Bounds on He₅⁸⁺ (line, R = 1.25 bohr) carried over from other molecules

Two electrons move in the continuum around fixed nuclei: He(1), He(2), He(3), He(4) and He(5) lie on a line in that order, with spacing R, where R = 1.25. In atomic units Ĥ = h₁ + h₂ + 1/r₁₂, with h = −∇²/2 − 2/r_He(1) − 2/r_He(2) − 2/r_He(3) − 2/r_He(4) − 2/r_He(5). Energies omit the nuclear repulsion, 4·4/1.25 + 3·4/2.5 + 2·4/3.75 + 4/5 ≈ 20.533. The point group is D∞h, of whose rotations about the z axis only multiples of 45° are used to sort the states. How well do certified results for other charges and sizes bound the energy E of its lowest singlet and triplet, with no new integral?

Bounds are rounded outwards (lower ones down, upper ones up), with L/κ and its weighted sum rounded down and the cost of missing charge up. Percentages come from the printed numbers.

Let another molecule have the certified lower bound L, and fit on some of these centres when enlarged κ times. Scaling gives κT − ΣZ/r + 1/r₁₂ ≥ L/κ with its charges Z, where T is the kinetic energy. Averaging over equivalent placings shares those charges out. From a library of solved molecules of comparable charge and size, a linear program picks some, with weights w that use no more repulsion than Ĥ has (Σw ≤ 1), and leave a share t = 1 − Σwκ ≥ 0 of T. If charges totalling z are missing once w is rounded down, they and tT are bounded like a hydrogenic atom, which costs z²/t for singlets and 5z²/(8t) for triplets. Then E is at least Σ wL/κ less that cost. Each row names a molecule, its charges and the centres that it is put on, and κ is the first two centres' distance here over that in the molecule (rounded up if irrational).

singlets of diatomics | L | κ | Z at He(1) | Z at He(2) | Z at He(3) | L/κ | w
C₂¹⁰⁺ (6, 6) on He(1), He(2) | −44.857 | 1.25/1.25 = 1 | 3 | 3 | 0 | −44.857 | 7/18
C₂¹⁰⁺ (6, 6) on He(2), He(3) | −44.857 | 1.25/1.25 = 1 | 0 | 3 | 6 | −44.857 | 1/18
N₂¹²⁺ (7, 7) on He(1), He(3) | −57.682 | 2.5/1.5 = 5/3 | 3.5 | 0 | 7 | −34.610 | 5/21
N₂¹²⁺ (7, 7) on He(2), He(4) | −57.682 | 2.5/1.5 = 5/3 | 0 | 7 | 0 | −34.610 | 2/21
weighted sum |  | 1 | 2 | 2 | 2 | −31.4732 | 7/9

No charge is missing, so E ≥ −31.4732.

singlets of up to four centres | L | κ | Z at He(1) | Z at He(2) | Z at He(3) | L/κ | w
Be₃¹⁰⁺ (4, 4, 4) on He(1), He(3), He(5) | −27.140 | 2.5/1.25 = 2 | 4 | 0 | 4 | −13.570 | 5/47
B₃¹³⁺ (5, 5, 5) on He(1), He(3), He(5) | −42.865 | 2.5/1 = 2.5 | 5 | 0 | 5 | −17.146 | 2/47
Be₄¹⁴⁺ (4, 4, 4, 4) on He(1), He(2), He(4), He(5) | −35.017 | 1.25/0.8 = 1.5625 | 4 | 4 | 0 | −22.411 | 8/47
He₃H⁵⁺ (2, 2, 1, 2) on He(2), He(3), He(4), He(5) | −6.536 | 1.25/2.5 = 0.5 | 1 | 1.5 | 2 | −13.072 | 4/47
He₄⁶⁺ (2, 2, 2, 2) on He(1), He(2), He(3), He(4) | −8.660 | 1.25/2 = 0.625 | 1 | 2 | 2 | −13.856 | 28/47
weighted sum |  | 1 | 2 | 2 | 2 | −15.3551 | 1

No charge is missing, so E ≥ −15.3551.

singlets of up to five centres | L | κ | Z at He(1) | Z at He(2) | Z at He(3) | L/κ | w
Be₄¹⁴⁺ (4, 4, 4, 4) on He(1), He(2), He(4), He(5) | −35.017 | 1.25/0.8 = 1.5625 | 4 | 4 | 0 | −22.411 | 0.069
He₄⁶⁺ (2, 2, 2, 2) on He(1), He(2), He(3), He(4) | −8.660 | 1.25/2 = 0.625 | 1 | 2 | 2 | −13.856 | 0.139
Be₄¹⁴⁺ (4, 4, 4, 4) on He(1), He(2), He(3), He(4) | −41.178 | 1.25/0.8 = 1.5625 | 2 | 4 | 4 | −26.354 | 0.158
He₃H₂⁶⁺ (2, 1, 2, 1, 2) on He(1), He(2), He(3), He(4), He(5) | −8.472 | 1.25/1.5 = 5/6 | 2 | 1 | 2 | −10.167 | 0.455
He₄H⁷⁺ (2, 2, 1, 2, 2) on He(1), He(2), He(3), He(4), He(5) | −11.308 | 1.25/1.25 = 1 | 2 | 2 | 1 | −11.308 | 0.177
weighted sum |  | 47891/48000 | 1.995 | 1.995 | 1.997 | −14.2638 | 0.998

With z = 2·0.005 + 2·0.005 + 0.003 and t = 109/48000, E ≥ −14.2638 − 0.2330 = −14.4968. From above, the library's best singlet trial function for this shape, that of He₄H⁷⁺ (2, 2, 2, 2, 1) on He(1), He(2), He(3), He(4), He(5), with κ = 1, has T ≤ 3.958, 1/r₁₂ ≤ 0.789 and Σ1/r ≥ 1.211 at He(1), 2.536 at He(2), 2.798 at He(3), 1.642 at He(4) and 0.774 at He(5), so E ≤ 3.958 + (0.789 − 2·1.211 − 2·2.536 − 2·2.798 − 2·1.642 − 2·0.774) ≤ −13.175.

triplets of diatomics | L | κ | Z at He(1) | Z at He(2) | Z at He(3) | L/κ | w
C₂¹⁰⁺ (6, 6) on He(1), He(2) | −44.837 | 1.25/1.25 = 1 | 3 | 3 | 0 | −44.837 | 7/18
C₂¹⁰⁺ (6, 6) on He(2), He(3) | −44.837 | 1.25/1.25 = 1 | 0 | 3 | 6 | −44.837 | 1/18
N₂¹²⁺ (7, 7) on He(1), He(3) | −57.681 | 2.5/1.5 = 5/3 | 3.5 | 0 | 7 | −34.609 | 5/21
N₂¹²⁺ (7, 7) on He(2), He(4) | −57.681 | 2.5/1.5 = 5/3 | 0 | 7 | 0 | −34.609 | 2/21
weighted sum |  | 1 | 2 | 2 | 2 | −31.4639 | 7/9

No charge is missing, so E ≥ −31.4639.

triplets of up to four centres | L | κ | Z at He(1) | Z at He(2) | Z at He(3) | L/κ | w
Be₃¹⁰⁺ (4, 4, 4) on He(1), He(3), He(5) | −26.610 | 2.5/1.25 = 2 | 4 | 0 | 4 | −13.305 | 5/47
B₃¹³⁺ (5, 5, 5) on He(1), He(3), He(5) | −41.816 | 2.5/1 = 2.5 | 5 | 0 | 5 | −16.727 | 2/47
Be₄¹⁴⁺ (4, 4, 4, 4) on He(1), He(2), He(4), He(5) | −35.015 | 1.25/0.8 = 1.5625 | 4 | 4 | 0 | −22.410 | 8/47
He₃H⁵⁺ (2, 2, 1, 2) on He(2), He(3), He(4), He(5) | −6.503 | 1.25/2.5 = 0.5 | 1 | 1.5 | 2 | −13.006 | 4/47
He₄⁶⁺ (2, 2, 2, 2) on He(1), He(2), He(3), He(4) | −8.578 | 1.25/2 = 0.625 | 1 | 2 | 2 | −13.725 | 28/47
weighted sum |  | 1 | 2 | 2 | 2 | −15.2252 | 1

No charge is missing, so E ≥ −15.2252.

triplets of up to five centres | L | κ | Z at He(1) | Z at He(2) | Z at He(3) | L/κ | w
Be₄¹⁴⁺ (4, 4, 4, 4) on He(1), He(2), He(4), He(5) | −35.015 | 1.25/0.8 = 1.5625 | 4 | 4 | 0 | −22.410 | 0.069
He₄⁶⁺ (2, 2, 2, 2) on He(1), He(2), He(3), He(4) | −8.578 | 1.25/2 = 0.625 | 1 | 2 | 2 | −13.725 | 0.139
Be₄¹⁴⁺ (4, 4, 4, 4) on He(1), He(2), He(3), He(4) | −39.963 | 1.25/0.8 = 1.5625 | 2 | 4 | 4 | −25.577 | 0.158
He₃H₂⁶⁺ (2, 1, 2, 1, 2) on He(1), He(2), He(3), He(4), He(5) | −8.359 | 1.25/1.5 = 5/6 | 2 | 1 | 2 | −10.031 | 0.455
He₄H⁷⁺ (2, 2, 1, 2, 2) on He(1), He(2), He(3), He(4), He(5) | −11.286 | 1.25/1.25 = 1 | 2 | 2 | 1 | −11.286 | 0.177
weighted sum |  | 47891/48000 | 1.995 | 1.995 | 1.997 | −14.0570 | 0.998

With z = 2·0.005 + 2·0.005 + 0.003 and t = 109/48000, E ≥ −14.0570 − 0.1456 = −14.2026. From above, the library's best triplet trial function for this shape, that of He₄H⁷⁺ (2, 2, 2, 2, 1) on He(1), He(2), He(3), He(4), He(5), with κ = 1, has T ≤ 4.477, 1/r₁₂ ≤ 0.526 and Σ1/r ≥ 1.385 at He(1), 2.475 at He(2), 2.370 at He(3), 1.892 at He(4) and 0.834 at He(5), so E ≤ 4.477 + (0.526 − 2·1.385 − 2·2.475 − 2·2.370 − 2·1.892 − 2·0.834) ≤ −12.909.

Solving this system directly shows the losses. In brackets is each bound's distance from the direct upper bound, relative to the ionization energy (the ion's ground energy, from a separate trial function, less this level's upper bound: −7.073 + 13.268 = 6.195 for ¹Σg⁺, −7.073 + 13.023 = 5.950 for ³Σu⁺):

spin | direct enclosure | direct, without electron repulsion | carried lower bounds | carried upper bound
singlet | [−13.268616, −13.268421] | −14.148 (14%) | −31.4732 (294%), −15.3551 (34%), −14.4968 (20%) | −13.175 (1.5%)
triplet | [−13.023235, −13.023121] | −13.541 (8.7%) | −31.4639 (310%), −15.2252 (37%), −14.2026 (20%) | −12.909 (1.9%)